Diffusion coefficient of a generalized exclusion process with up to 2 particles a site

Each site of an infinite chain holds 0 to 2 particles. Strings of adjacent sites change at these rates:
10 ⇌ 01: 4 both ways
11 ⇌ 02: 2 both ways
20 ⇌ 11: 2 both ways
21 ⇌ 12: 1 both ways
In equilibrium the sites are independent, and 0, 1, 2 have probabilities 1/7, 2/7, 4/7. Particles are conserved, so there is no gap: if nothing else is conserved, hydrodynamics predicts that a wave of small wave number k relaxes at the rate Dk². Bound the Green–Kubo coefficient D.

Bounds are rounded outwards (lower ones down, upper ones up). Percentages come from the printed bounds, and the one after “at least” is rounded down.

The density is 10/7, and the particle number's variance per site is χ = 26/49. By the Varadhan–Spohn formula, Dχ is the infimum of ΣPc(d + δG)². The sum is over the forward moves, of probability P, rate c and particle displacement d, and δG is the change in any weighted count G of local patterns. G = 0 gives Dχ ≤ (2/49)(4) + (4/49)(2) + (4/49)(2) + (8/49) = 32/49, so D ≤ 16/13.

Upper bounds. Let N count a pattern, with * for any site. Scaling one count optimally removes b²/A, where b = ΣPc·d·δG and A = ΣPc·δG². For G = N(12) − N(21), the flux Pc splits by (d, δG) as (1, −1): 288/2401, (1, 0): 792/2401, (1, 1): 352/2401, (1, 2): 136/2401. The distinct gains from a pattern of up to 3 sites that contains no 0, alone or less its mirror image:
G | b | A | D ≤
N(12) | 24/343 | 120/343 | 1.205
N(112) | 48/2401 | 0.3094 | 1.229
N(122) | 96/2401 | 0.2228 | 1.218
N(12) − N(21) | 48/343 | 1184/2401 | 1.156
N(112) − N(211) | 96/2401 | 0.1907 | 1.215
N(122) − N(221) | 192/2401 | 0.3324 | 1.195

Lower bounds. Take other reversible rates a, of either sign, on the same moves, such that forward minus backward rates in a window equal h(window less its last site) − h(window less its first). Then ΣPa·δG = 0 for every G, and Cauchy–Schwarz gives Dχ ≥ (ΣPad)²/Σ(Pa²/c).
With each rule padded to 2 sites, take a = 2 for 10→01, 3 for 11→02, 3 for 20→11, 1 for 21→12. Then h = 2[1] + 3[2], where brackets test a pattern. So Dχ ≥ (36/49)²/(46/49), and D ≥ 324/299.
With each rule padded to 4 sites, take a = 10 for 0100→0010, 14 for 0101→0011, 9 for 0102→0012, 14 for 1100→1010, 18 for 1101→1011, 13 for 1102→1012, 9 for 2100→2010, 13 for 2101→2011, 8 for 2102→2012, 9 for 0110→0020, 11 for 0111→0021, 12 for 0112→0022, 8 for 1110→1020, 10 for 1111→1021, 11 for 1112→1022, 6 for 2110→2020, 8 for 2111→2021, 9 for 2112→2022, 9 for 0200→0110, 8 for 0201→0111, 6 for 0202→0112, 11 for 1200→1110, 10 for 1201→1111, 8 for 1202→1112, 12 for 2200→2110, 11 for 2201→2111, 9 for 2202→2112, 2 for 0210→0120, 3 for 0211→0121, 3 for 0212→0122, 3 for 1210→1120, 4 for 1211→1121, 4 for 1212→1122, 3 for 2210→2120, 4 for 2211→2121, 4 for 2212→2122. Then h = 10[*1*] + 4[*11] − [*12] + 9[*2*] + 2[*21] + 3[*22] − 4[1*1] + [1*2] + 4[11*] − 3[111] − 6[112] + 2[12*] + 3[121] − 3[122] + [2*1] + 3[2*2] − [21*] − 6[211] − 3[212] + 3[22*] − 3[221] − 6[222]. So Dχ ≥ (884/343)²/(10.90), and D ≥ 1.148.

Optimizing over all patterns, or all such rates, within a window:
sites | independent choices of a | D ≥ | D ≤ | seconds
2 | 2 | 1.085 | 1.1560 | <0.01
3 | 2 | 1.085 | 1.15347 | 0.01
4 | 8 | 1.1491 | 1.15313 | 0.1
5 | 16 | 1.1498 | 1.15308 | 1
6 | 54 | 1.15267 | – | 0.6

So 1.15267 ≤ D ≤ 1.15308, a width of 0.036% of the upper bound. The uncorrelated estimate G = 0 is too high by at least 6.7%. With the same rates at other densities (a on 5 sites, G on 4):
density | bound from G = 0 | D ≥ | D ≤
26/103 | 2.548 | 2.490 | 2.500
14/19 | 1.730 | 1.609 | 1.625
78/43 | 1.050 | 1.025 | 1.027
666/343 | 1.008 | 1.003 | 1.004